Bounds on the lowest ²Σ⁺ and ⁴Π levels of BH₂⁴⁺ (line, R = 1 bohr)

Three electrons move in the continuum around fixed nuclei: B, H(1) and H(2) lie on a line in that order, with spacing R, where R = 1. In atomic units Ĥ = h₁ + h₂ + h₃ + 1/r₁₂ + 1/r₁₃ + 1/r₂₃, with h = −∇²/2 − 5/r_B − 1/r_H(1) − 1/r_H(2). Energies omit the nuclear repulsion, 1/1 + 5/1 + 5/2 = 8.5. The point group is C∞v, of whose rotations about the z axis only multiples of 45° are used to sort the states. In each of the sectors ²Σ⁺ (totally symmetric) and ⁴Π (transforming like x), the levels are E₀ ≤ E₁ ≤ …, with each multiplet counted once. Enclose E₀.

Bounds are rounded outwards (lower ones and ρ down, upper ones up). Percentage gaps come from the printed numbers.

The simplest bound unites the centres. With the hydrogen-like g_A = −∇²/2 − 7/r_A, h = (5/7)g_B + (1/7)g_H(1) + (1/7)g_H(2), so dropping the repulsion and filling each g's shells gives at least −55.125 for doublets (1s² 2s) and −36.75 for quartets (1s 2s 2p). The states of h below −1.17 are counted by the eigenvalues above 1 of its Birman–Schwinger kernel. Expanding that in 1950 Sturmians, with a bound on the rest, shows that eigenvalue number 31 is at most 0.976, so there are only 30: 10×σ + 6×π + 3×δ + φ. Gaussian orbitals |i⟩ approximate those, and 6×σ + 3×π + δ more allow for correlation. Bounds on their residuals prove h ≥ Σ eᵢ|i⟩⟨i| − 1.17(1 − P), where P projects on all 44. These are the main ones used below, with their radius about the centre of charge, their mean inverse distance from each kind of centre (which shows where they sit) and their e:

orbital | √⟨r²⟩ | ⟨1/r_B⟩ | ⟨1/r_H(1)⟩ | ⟨1/r_H(2)⟩ | e
1σ | 0.544 | 5.00 | 1.01 | 0.50 | −14.009
2σ | 0.900 | 1.24 | 1.81 | 0.85 | −5.436
1π | 1.07 | 1.30 | 0.88 | 0.51 | −4.445
3σ | 1.40 | 1.31 | 0.63 | 0.40 | −4.124
4σ | 1.6 | 0.80 | 0.96 | 1.36 | −3.296
2π | 1.7 | 0.69 | 0.76 | 0.64 | −2.620
5σ | 2.0 | 0.65 | 0.81 | 0.51 | −2.516
1δ | 1.9 | 0.64 | 0.59 | 0.44 | −2.333
1φ | 3.0 | 0.39 | 0.38 | 0.33 | −1.425

Without repulsion a configuration has its bare energy, the sum of its e. Bazley's projection restores part of the repulsion: by Cauchy–Schwarz, 1/r₁₂ is at least the operator that is (Q r₁₂ Q)⁻¹ on a set Q of orbital pairs and 0 elsewhere. One use of it is to split Ĥ into pairs, as half the sum of hᵢ + hⱼ + 2/rᵢⱼ. Each term is then above −17.553 (³Σ⁺) as a triplet and −22.697 (¹Σ⁺) as a singlet. That gives (3/4)(−17.553 − 22.697) ≥ −30.188 for doublets, which have on average 3/2 pairs of each kind, and (3/2)(−17.553) ≥ −26.330 for quartets, whose three pairs are all triplets. With the three projected repulsions kept together, a state with an electron outside P is only known to lie above the other two electrons' bound plus that electron's −1.17. That is a ceiling on the bounds, at −25.259 − 1.17 = −26.429 for doublets and −18.450 − 1.17 = −19.620 for quartets. With all pairs in Q, the sectors with the lowest bounds are:

sector | lowest configuration | bare | configurations | E₀ ≥
²Σ⁺ | (1σ)² 2σ | −14.009 − 14.009 − 5.436 = −33.454 | 3328 | −28.763
²Π | (1σ)² 1π | −14.009 − 14.009 − 4.445 = −32.463 | 4741 | −27.631
²Δ | (1σ)² 1δ | −14.009 − 14.009 − 2.333 = −30.351 | 3508 | −26.494
²Φ | (1σ)² 1φ | −14.009 − 14.009 − 1.425 = −29.443 | 2349 | ceiling
⁴Π | 1σ 2σ 1π | −14.009 − 5.436 − 4.445 = −23.890 | 2245 | −21.109
⁴Σ⁺ | 1σ 2σ 3σ | −14.009 − 5.436 − 4.124 = −23.569 | 1412 | −21.016
⁴Σ⁻ | 1σ (1π)² | −14.009 − 4.445 − 4.445 = −22.899 | 1076 | −20.004
⁴Δ | 1σ 2σ 1δ | −14.009 − 5.436 − 2.333 = −21.778 | 1628 | −19.721
⁴Φ | 1σ 2σ 1φ | −14.009 − 5.436 − 1.425 = −20.870 | 1085 | ceiling

The next bare energies in ²Σ⁺ are (1σ)² 3σ at −32.142, (1σ)² 4σ at −31.314 and (1σ)² 5σ at −30.534. The next bare energies in ⁴Π are 1σ 1π 3σ at −22.578, 1σ 2σ 2π at −22.065 and 1σ 1π 4σ at −21.750. With Q limited to pairs of the lowest orbitals (39 s in all), the ceiling and the first two levels' bounds are:

orbitals | ²Σ⁺ ceiling | E₀ ≥ | E₁ ≥ | ⁴Π ceiling | E₀ ≥ | E₁ ≥
2 | −26.877 | −29.832 | −29.330 | −19.723 | −22.999 | −22.580
4 | −26.871 | −29.826 | −29.323 | −19.723 | −21.608 | −21.326
5 | −26.830 | −29.281 | −28.957 | −19.717 | −21.319 | −21.168
8 | −26.817 | −29.243 | −28.164 | −19.686 | −21.281 | −20.697
13 | −26.811 | −29.226 | −27.969 | −19.680 | −21.247 | −20.114
18 | −26.796 | −29.202 | −27.934 | −19.671 | −21.237 | −20.025
30 | −26.789 | −29.192 | −27.919 | −19.669 | −21.224 | −20.009
37 | −26.722 | −29.096 | −27.827 | −19.648 | −21.170 | −19.961
44 | −26.429 | −28.763 | −27.478 | −19.620 | −21.109 | −19.907

For a normalized ψ of K symmetrized correlated Gaussians, λ = ⟨Ĥ⟩ is an upper bound and r = (Ĥ − λ)ψ is the residual. If λ < ρ ≤ E₁, then (Ĥ − E₀)(Ĥ − ρ) ≥ 0, which gives Temple's E₀ ≥ λ − ‖r‖²/(ρ − λ). Even with half its kinetic energy, h is certified to stay above −29. So with T the electrons' kinetic energy and any s > 0, Ĥ + c ≥ (T + s)/2 for c = 87 + s/2. Dividing the product by Ĥ + c discounts the residual's short wavelengths, and gives the weighted bound E₀ ≥ λ − μ(ρ + c)/(ρ − λ) for a certified μ ≥ 2⟨r|(T + s)⁻¹|r⟩. Both norms are rounded up far enough to cover the rounding of λ.

²Σ⁺ has ρ = −27.478, s = 20 and c = 97:

K | λ | ‖r‖² | μ | Temple's bound | weighted bound | seconds
4 | −28.239 | 191 | 0.328 | −279.3 | −58.204 | 0.3
8 | −28.397 | 107 | 0.148 | −144.9 | −39.594 | 0.6
16 | −28.483 | 99.3 | 0.0792 | −127.3 | −33.962 | 1.4
32 | −28.517 | 51.6 | 0.0250 | −78.2 | −30.190 | 4.0
64 | −28.528 | 29.1 | 0.00620 | −56.3 | −28.939 | 14
128 | −28.5312 | 14.6 | 0.00119 | −42.4 | −28.6098 | 49
256 | −28.5317 | 7.52 | 0.000200 | −35.67 | −28.5449 | 190

In the last row ρ − λ = 1.0537, so the weighted bound subtracts 0.000200·69.522/1.0537 ≤ 0.0132.

⁴Π has ρ = −19.907, s = 20 and c = 97 (its Gaussians also reach ⁴Φ, which Bazley's bound puts above −19.620):

K | λ | ‖r‖² | μ | Temple's bound | weighted bound | seconds
2 | −20.361 | 185 | 0.869 | −427.9 | −167.925 | 0.2
4 | −20.748 | 135 | 0.318 | −181.3 | −49.899 | 0.5
8 | −20.924 | 95.8 | 0.152 | −115.2 | −32.447 | 1.2
16 | −21.019 | 56.2 | 0.0674 | −71.6 | −25.692 | 3.3
32 | −21.061 | 42.2 | 0.0304 | −57.7 | −23.092 | 9.0
64 | −21.075 | 22.6 | 0.00843 | −40.5 | −21.632 | 28
128 | −21.079 | 14.8 | 0.00241 | −33.8 | −21.238 | 97

In the last row ρ − λ = 1.172, so the weighted bound subtracts 0.00241·77.093/1.172 ≤ 0.159.

Here are the lower bounds together. In brackets is each one's gap to the best upper bound, relative to the ionization energy (the ion's ground energy, from a separate trial function, less this level's upper bound: −25.048 + 28.531 = 3.483 for ²Σ⁺) and the mean electron repulsion (2.564 for ⁴Π).

method | ²Σ⁺ | ⁴Π
united centres | −55.125 (764%) | −36.75 (611%)
bare | −33.454 (141%) | −23.890 (110%)
pairs | −30.188 (48%) | −26.330 (205%)
Bazley, 44 orbitals | −28.763 (6.6%) | −21.109 (1.2%)
Temple | −35.67 (205%) | −33.8 (496%)
weighted | −28.5449 (0.38%) | −21.238 (6.2%)
E₀ ∈ | [−28.5449, −28.5317] | [−21.109, −21.079]

⁴Π − ²Σ⁺ is in [7.4227, 7.4659], and the first row whose bound on ⁴Π proves that order is "bare". Adding 8.5 for the centres puts ²Σ⁺ above −20.045, at least 2.427 above separated ground-state B³⁺ + H + H⁺ (at most −(5 − 5/16)² − 1/2 ≤ −22.472, by a screened 1s² trial function). Adding 8.5 for the centres puts ⁴Π above −12.609, at least 0.891 above separated ground-state B⁴⁺ + H + H (−25/2 − 1/2 − 1/2 = −13.5). The lowest doublet is ²Σ⁺, as the same methods give ²Π ≥ −27.631, ²Δ ≥ −26.494 and at least −26.429 in every other sector. The lowest quartet is ⁴Π, as the same methods give ⁴Σ⁺ ≥ −21.016, ⁴Σ⁻ ≥ −20.004, ⁴Δ ≥ −19.721 and at least −19.620 in every other sector. The last trial functions have these means, which are not bounds (Σ runs over the electrons or their pairs, and equivalent centres are averaged):

state | kinetic energy | r₁₂ | Σ1/rᵢⱼ | Σ1/r_B | Σ1/r_H(1) | Σ1/r_H(2)
²Σ⁺ | 24.144 | 1.10 | 4.520 | 10.296 | 3.663 | 2.053
⁴Π | 17.174 | 1.42 | 2.564 | 7.071 | 3.501 | 1.960